A ladder of bounds on the lowest ¹A₁, ³A₁ and ³B₂ levels of Li₃⁷⁺ (isosceles triangle with apex angle 45°, R = 0.8 bohr)

Two electrons move in the continuum around fixed nuclei: Li(1) and Li(3) are each a distance R from Li(2), at an angle of 45°, where R = 0.8. In atomic units Ĥ = h₁ + h₂ + 1/r₁₂, with h = −∇²/2 − 3/r_Li(1) − 3/r_Li(2) − 3/r_Li(3). Energies omit the nuclear repulsion, 9/0.6123 + 2·9/0.8 ≈ 37.199. The point group is C2v, with Li(1) at (0, 0.31, −0.25), Li(2) at (0, 0, 0.49) and Li(3) at (0, −0.31, −0.25). In each of the sectors ¹A₁ (totally symmetric), ³A₁ and ³B₂ (transforming like y), the levels are E₀ ≤ E₁ ≤ …, with each multiplet counted once. Enclose E₀.

Bounds are rounded outwards (lower ones and ρ down, upper ones up). Percentage gaps come from the printed numbers.

The simplest bound unites the centres. With the hydrogen-like g_A = −∇²/2 − 9/r_A, h = (1/3)g_Li(1) + (1/3)g_Li(2) + (1/3)g_Li(3), so dropping the repulsion and filling each g's shells gives at least −81 for singlets (1s²) and −50.625 for triplets (1s 2s). The states of h below −3.4 are counted by the eigenvalues above 1 of its Birman–Schwinger kernel. Expanding that in 1518 Sturmians, with a bound on the rest, shows that eigenvalue number 14 is at most 0.941, so there are only 13: 6×a₁ + 3×b₂ + 3×b₁ + a₂. Gaussian orbitals |i⟩ approximate those, and 4×a₁ + 2×b₂ + 2×b₁ + a₂ more allow for correlation. Bounds on their residuals prove h ≥ Σ eᵢ|i⟩⟨i| − 3.4(1 − P), where P projects on all 22. These are the main ones used below, with their radius about the centre of charge, their mean inverse distance from each kind of centre (which shows where they sit) and their e:

orbital | √⟨r²⟩ | ⟨1/r_Li(1)⟩ | ⟨1/r_Li(2)⟩ | e
1a₁ | 0.509 | 2.48 | 1.79 | −14.659
2a₁ | 0.687 | 1.58 | 2.92 | −10.273
1b₂ | 0.694 | 2.30 | 1.22 | −9.363
3a₁ | 1.2 | 1.11 | 0.93 | −5.773
4a₁ | 1.2 | 1.08 | 1.17 | −4.913
2b₂ | 1.2 | 1.08 | 1.14 | −4.890
5a₁ | 1.5 | 0.82 | 0.99 | −4.279
3b₂ | 1.6 | 0.89 | 0.68 | −4.057

¹A₁ has 10·11/2 (a₁⊗a₁) + 5·6/2 (b₂⊗b₂) + 5·6/2 (b₁⊗b₁) + 2·3/2 (a₂⊗a₂) = 88 configurations. ³A₁ has 10·9/2 (a₁⊗a₁) + 5·4/2 (b₂⊗b₂) + 5·4/2 (b₁⊗b₁) + 2·1/2 (a₂⊗a₂) = 66 configurations. ³B₂ has 10·5 (a₁⊗b₂) + 5·2 (b₁⊗a₂) = 60 configurations. Without repulsion a configuration has its bare energy, the sum of its e. A state with an electron outside P is only known to lie above −14.659 − 3.4 = −18.059, a ceiling on every bound from these orbitals. Bazley's projection restores part of the repulsion: by Cauchy–Schwarz, 1/r₁₂ is at least the operator that is (Q r₁₂ Q)⁻¹ on a set Q of configurations and 0 elsewhere, so that replacement lowers every level.

Alone in Q, a configuration is lifted by 1/⟨r₁₂⟩, which is less than its true ⟨1/r₁₂⟩, while the others stay at their bare energies. The lowest few are:

sector | configuration | bare | ⟨r₁₂⟩ | bare + 1/⟨r₁₂⟩ | ⟨1/r₁₂⟩
¹A₁ | (1a₁)² | −14.659 − 14.659 = −29.318 | 0.6500 | −27.78 | 2.00
¹A₁ | 1a₁ 2a₁ | −14.659 − 10.273 = −24.932 | 0.6911 | −23.49 | 1.93
¹A₁ | (2a₁)² | −10.273 − 10.273 = −20.546 | 0.8073 | −19.31 | 1.78
¹A₁ | 1a₁ 3a₁ | −14.659 − 5.773 = −20.432 | 1.213 | −19.61 | 1.14
³A₁ | 1a₁ 2a₁ | −14.659 − 10.273 = −24.932 | 0.9303 | −23.86 | 1.22
³A₁ | 1a₁ 3a₁ | −14.659 − 5.773 = −20.432 | 1.246 | −19.63 | 0.934
³A₁ | 1a₁ 4a₁ | −14.659 − 4.913 = −19.572 | 1.188 | −18.73 | 0.996
³A₁ | 1a₁ 5a₁ | −14.659 − 4.279 = −18.938 | 1.544 | −18.29 | 0.775
³B₂ | 1a₁ 1b₂ | −14.659 − 9.363 = −24.022 | 0.8918 | −22.90 | 1.29
³B₂ | 2a₁ 1b₂ | −10.273 − 9.363 = −19.636 | 0.9655 | −18.60 | 1.19
³B₂ | 1a₁ 2b₂ | −14.659 − 4.890 = −19.549 | 1.236 | −18.74 | 0.962
³B₂ | 1a₁ 3b₂ | −14.659 − 4.057 = −18.716 | 1.584 | −18.08 | 0.756

With Q made of all configurations of the lowest orbitals (15 s in all), each sector's first two levels are bounded as follows:

orbitals | size of Q in ¹A₁ | E₀ ≥ | E₁ ≥ | size of Q in ³A₁ | E₀ ≥ | E₁ ≥ | size of Q in ³B₂ | E₀ ≥ | E₁ ≥
1 | 1 | −27.780 | −24.932 | 0 | −24.932 | −20.432 | 0 | −24.022 | −19.636
2 | 3 | −27.739 | −23.449 | 1 | −23.858 | −20.432 | 0 | −24.022 | −19.636
3 | 4 | −27.700 | −23.443 | 1 | −23.858 | −20.432 | 2 | −22.900 | −19.549
4 | 5 | −27.691 | −23.442 | 1 | −23.858 | −20.432 | 2 | −22.900 | −19.549
6 | 12 | −27.650 | −23.425 | 6 | −23.830 | −19.627 | 4 | −22.876 | −19.549
9 | 21 | −27.642 | −23.376 | 12 | −23.814 | −19.621 | 10 | −22.868 | −18.727
13 | 34 | −27.633 | −23.370 | 21 | −23.811 | −19.611 | 21 | −22.851 | −18.725
17 | 57 | −27.570 | −23.322 | 40 | −23.781 | −19.562 | 36 | −22.823 | −18.671
22 | 88 | −27.514 | −23.227 | 66 | −23.750 | −19.544 | 60 | −22.780 | −18.662

For a normalized ψ of K symmetrized correlated Gaussians, λ = ⟨Ĥ⟩ is an upper bound and r = (Ĥ − λ)ψ is the residual. If λ < ρ ≤ E₁, then (Ĥ − E₀)(Ĥ − ρ) ≥ 0, which gives Temple's E₀ ≥ λ − ‖r‖²/(ρ − λ). Even with half its kinetic energy, h is certified to stay above −19.4. So with T the electrons' kinetic energy and any s > 0, Ĥ + c ≥ (T + s)/2 for c = 38.8 + s/2. Dividing the product by Ĥ + c discounts the residual's short wavelengths, and gives the weighted bound E₀ ≥ λ − μ(ρ + c)/(ρ − λ) for a certified μ ≥ 2⟨r|(T + s)⁻¹|r⟩. Both norms are rounded up far enough to cover the rounding of λ.

¹A₁ has ρ = −23.227, s = 5 and c = 41.3:

K | λ | ‖r‖² | μ | Temple's bound | weighted bound | seconds
4 | −27.234 | 48.4 | 0.393 | −39.4 | −29.007 | 0.3
8 | −27.356 | 27.9 | 0.124 | −34.12 | −27.899 | 0.5
16 | −27.398 | 16.0 | 0.0303 | −31.24 | −27.530 | 1.2
32 | −27.4087 | 8.59 | 0.00530 | −29.47 | −27.4317 | 2.8
64 | −27.41055 | 3.18 | 0.000577 | −28.171 | −27.41305 | 7.2
128 | −27.410730 | 1.37 | 6.11×10⁻⁵ | −27.739 | −27.410994 | 23
256 | −27.4107489 | 0.575 | 7.61×10⁻⁶ | −27.549 | −27.4107818 | 86

In the last row ρ − λ = 4.1837489, so the weighted bound subtracts 7.61×10⁻⁶·18.073/4.1837489 ≤ 0.0000329.

³A₁ has ρ = −19.544, s = 10 and c = 43.8:

K | λ | ‖r‖² | μ | Temple's bound | weighted bound | seconds
4 | −23.473 | 52.7 | 0.422 | −36.9 | −26.079 | 0.3
8 | −23.661 | 41.0 | 0.144 | −33.62 | −24.510 | 0.6
16 | −23.716 | 21.3 | 0.0298 | −28.83 | −23.890 | 1.5
32 | −23.7269 | 9.76 | 0.00492 | −26.07 | −23.7555 | 3.0
64 | −23.72891 | 3.38 | 0.000627 | −24.537 | −23.73255 | 7.8
128 | −23.729126 | 1.33 | 7.46×10⁻⁵ | −24.047 | −23.729559 | 24
256 | −23.7291505 | 0.665 | 9.95×10⁻⁶ | −23.889 | −23.7292082 | 89

In the last row ρ − λ = 4.1851505, so the weighted bound subtracts 9.95×10⁻⁶·24.256/4.1851505 ≤ 0.0000577.

³B₂ has ρ = −18.662, s = 10 and c = 43.8:

K | λ | ‖r‖² | μ | Temple's bound | weighted bound | seconds
4 | −22.531 | 42.2 | 0.365 | −33.5 | −24.903 | 0.3
8 | −22.686 | 33.2 | 0.142 | −30.94 | −23.574 | 0.6
16 | −22.740 | 13.9 | 0.0285 | −26.15 | −22.916 | 1.6
32 | −22.7522 | 7.17 | 0.00499 | −24.51 | −22.7829 | 3.3
64 | −22.75405 | 2.87 | 0.000680 | −23.456 | −22.75823 | 8.4
128 | −22.754296 | 1.67 | 9.22×10⁻⁵ | −23.163 | −22.754863 | 25
256 | −22.7543255 | 0.736 | 1.37×10⁻⁵ | −22.935 | −22.7544097 | 91

In the last row ρ − λ = 4.0923255, so the weighted bound subtracts 1.37×10⁻⁵·25.138/4.0923255 ≤ 0.0000842.

Here are the lower bounds together. In brackets is each one's gap to the best upper bound, relative to the ionization energy (the ion's ground energy, from a separate trial function, less this level's upper bound: −14.657 + 27.410 = 12.753 for ¹A₁, −14.657 + 23.729 = 9.072 for ³A₁, −14.657 + 22.754 = 8.097 for ³B₂).

method | ¹A₁ | ³A₁ | ³B₂
united centres | −81 (420%) | −50.625 (296%) | −50.625 (344%)
bare | −29.318 (15%) | −24.932 (13%) | −24.022 (16%)
Bazley, one configuration | −27.780 (2.9%) | −23.858 (1.4%) | −22.901 (1.8%)
Bazley, 22 orbitals | −27.514 (0.81%) | −23.750 (0.23%) | −22.780 (0.32%)
Temple | −27.549 (1.1%) | −23.889 (1.8%) | −22.935 (2.2%)
weighted | −27.4107818 (0.00026%) | −23.7292082 (0.00064%) | −22.7544097 (0.0010%)
E₀ ∈ | [−27.4107818, −27.4107489] | [−23.7292082, −23.7291505] | [−22.7544097, −22.7543255]

³A₁ − ¹A₁ is in [3.6815407, 3.6816313], and the first row whose bound on ³A₁ proves that order is "bare". ³B₂ − ¹A₁ is in [4.6563392, 4.6564563], and the first row whose bound on ³B₂ proves that order is "bare". Adding at least 37.198 for the centres puts ¹A₁ above 9.787, at least 18.787 above separated ground-state Li²⁺ + Li²⁺ + Li³⁺ (−9/2 − 9/2 = −9). Adding at least 37.198 for the centres puts ³A₁ above 13.468, at least 22.468 above separated ground-state Li²⁺ + Li²⁺ + Li³⁺. The lowest triplet is ³A₁, as the same methods give ³B₂ ≥ −22.7544097, ³B₁ ≥ −20.666 and at least −18.059 in every other sector. The last trial functions have these means, which are not bounds (Σ runs over the electrons, and equivalent centres are averaged):

state | kinetic energy | r₁₂ | 1/r₁₂ | Σ1/r_Li(1) | Σ1/r_Li(2)
¹A₁ | 10.495 | 0.702 | 1.814 | 4.792 | 3.655
³A₁ | 13.139 | 0.957 | 1.181 | 4.015 | 4.652
³B₂ | 13.023 | 0.925 | 1.240 | 4.668 | 3.003